Completing the square for Li₂H₂⁷⁺ as a piece of the triangular lattice

Nuclei 1–4, of charges 1, 3, 3, 1, are fixed in the xy plane at (0,0), (2,0), (3,1) and (5,1), with x in units of 0.4 and y in units of 0.4√3. An electron in ℝ³, at distances r₁, …, r₄ from them, has H = −½Δ − 1/r₁ − 3/r₂ − 3/r₃ − 1/r₄ in atomic units. We bound its ground energy E from below by an inequality that holds point by point.

Bounds are rounded outwards (lower ones down, upper ones up), and the proved floor on W also leaves a small margin. Gaps, and the percentages of them closed, come from the printed numbers.

For any real vector field F, ‖∇ψ + Fψ‖² ≥ 0 shows that E is at least the infimum of W = V + ½div F − ½|F|², V being H's potential. With unit vectors uᵢ pointing away from the nuclei, div uᵢ = 2/rᵢ. So F = u₁ + 3u₂ + 3u₃ + u₄ cancels V exactly, but reaches |F| = 8 far away and proves only E ≥ −32.

The point group C₂h makes the sites within {1,4} and {2,3} equivalent. The distances are
site | to 1 | to 2 | to 3 | to 4
1 | 0 | 0.8 | 1.39 | 2.12
2 | 0.8 | 0 | 0.8 | 1.39

Keep those cusps but let F = Σ fᵢuᵢ weaken with tᵢ = rᵢ/(rᵢ + 1). Then V + ½div F = Σ [(fᵢ − Zᵢ)/rᵢ + ½uᵢ·∇fᵢ], Zᵢ being the charges. Tuning the coefficients, and then searching among round ones nearby, gives
f₁ = 1 − 2t₁ − 5t₁² + t₁t₂ + t₁t₃ − t₁t₄,
f₂ = 3 − 4t₂ − 3t₂² + 0.5t₂t₁ + 6.5t₂t₃ + 4t₂t₄,
and the others by symmetry. Far away every t is 1, so Σ fᵢ = 2×(−5) + 2×7 = 4 and W = −8. At some nearer points, in floating point, with W from the two rounded columns before it:
point | all tᵢ | all fᵢ | V + ½div F | ½F² | W
centroid | 0.51 0.29 0.29 0.51 | −1.32 2.80 2.80 −1.32 | −8.830 | 0.000 | −8.830
midway 1–2 | 0.29 0.29 0.51 0.64 | 0.07 3.33 1.86 −1.96 | −5.608 | 4.207 | −9.815
midway 1–3 | 0.41 0.29 0.41 0.59 | −0.61 3.11 2.41 −1.76 | −7.139 | 4.323 | −11.462
1 beyond 1, seen from the centroid | 0.50 0.64 0.70 0.76 | −0.96 4.24 3.30 −2.74 | −2.503 | 7.146 | −9.649
1 beyond 2, seen from the centroid | 0.48 0.50 0.64 0.70 | −0.89 3.85 2.73 −2.36 | −2.958 | 7.032 | −9.990
At a nucleus W stays finite, but can depend on the direction of approach: −9.08 ± 2.22 at 1 and −11.11 ± 0.44 at 2. The lowest value that a search finds is −11.798, at the distances 0.81, 0.45, 0.83, 1.5 from the nuclei. Points prove nothing between them, so interval arithmetic covers space, up to symmetry, with about 90000 boxes, and proves W ≥ −11.81 in all of them and beyond. Hence E ≥ −11.81.

W is concave in the coefficients, so tuning them is a convex problem. The proved floors below come from unrounded coefficients, tuned with a penalty on their size and a margin far away to spare boxes; the last column is the optimum without those, on sample points and uncertified. If ten million boxes give no proof, the penalty is raised, and the table counts only the last try. Gaps are measured from the top of −11.067 ≤ E ≤ −11.047, which 15 Sturmian shells give in 1.8 s.
terms in fᵢ | coefficients | E ≥ | gap/(−E) | boxes | time | optimum
tᵢ | 2 | −18.4 | 67% | 5000 | 1.1 s | −18.2
up to tᵢ² | 4 | −14.7 | 33% | 90000 | 0.7 s | −14.6
up to tᵢ⁴ | 8 | −13.2 | 19% | 3000000 | 5.8 s | −12.8
up to tᵢ², tᵢtⱼ | 10 | −11.53 | 4.4% | 1000000 | 5.0 s | −11.51
up to tᵢ³, tᵢtⱼ | 12 | −11.52 | 4.3% | 900000 | 4.8 s | −11.50
up to tᵢ⁴, tᵢtⱼ, tᵢ²tⱼ, tᵢtⱼ² | 26 | −11.21 | 1.5% | 1000000 | 7.2 s | −11.18

From the optimum −14.6, two more powers of tᵢ close 51% of the gap, and the products tᵢtⱼ instead close 87%. Leaving out one product and its symmetric partners lowers the optimum −11.51 to −11.87 for t₂t₃ (0.8 apart), −11.79 for t₁t₃ (1.39 apart), −11.75 for t₁t₄ (2.12 apart) and −11.74 for t₁t₂ (0.8 apart).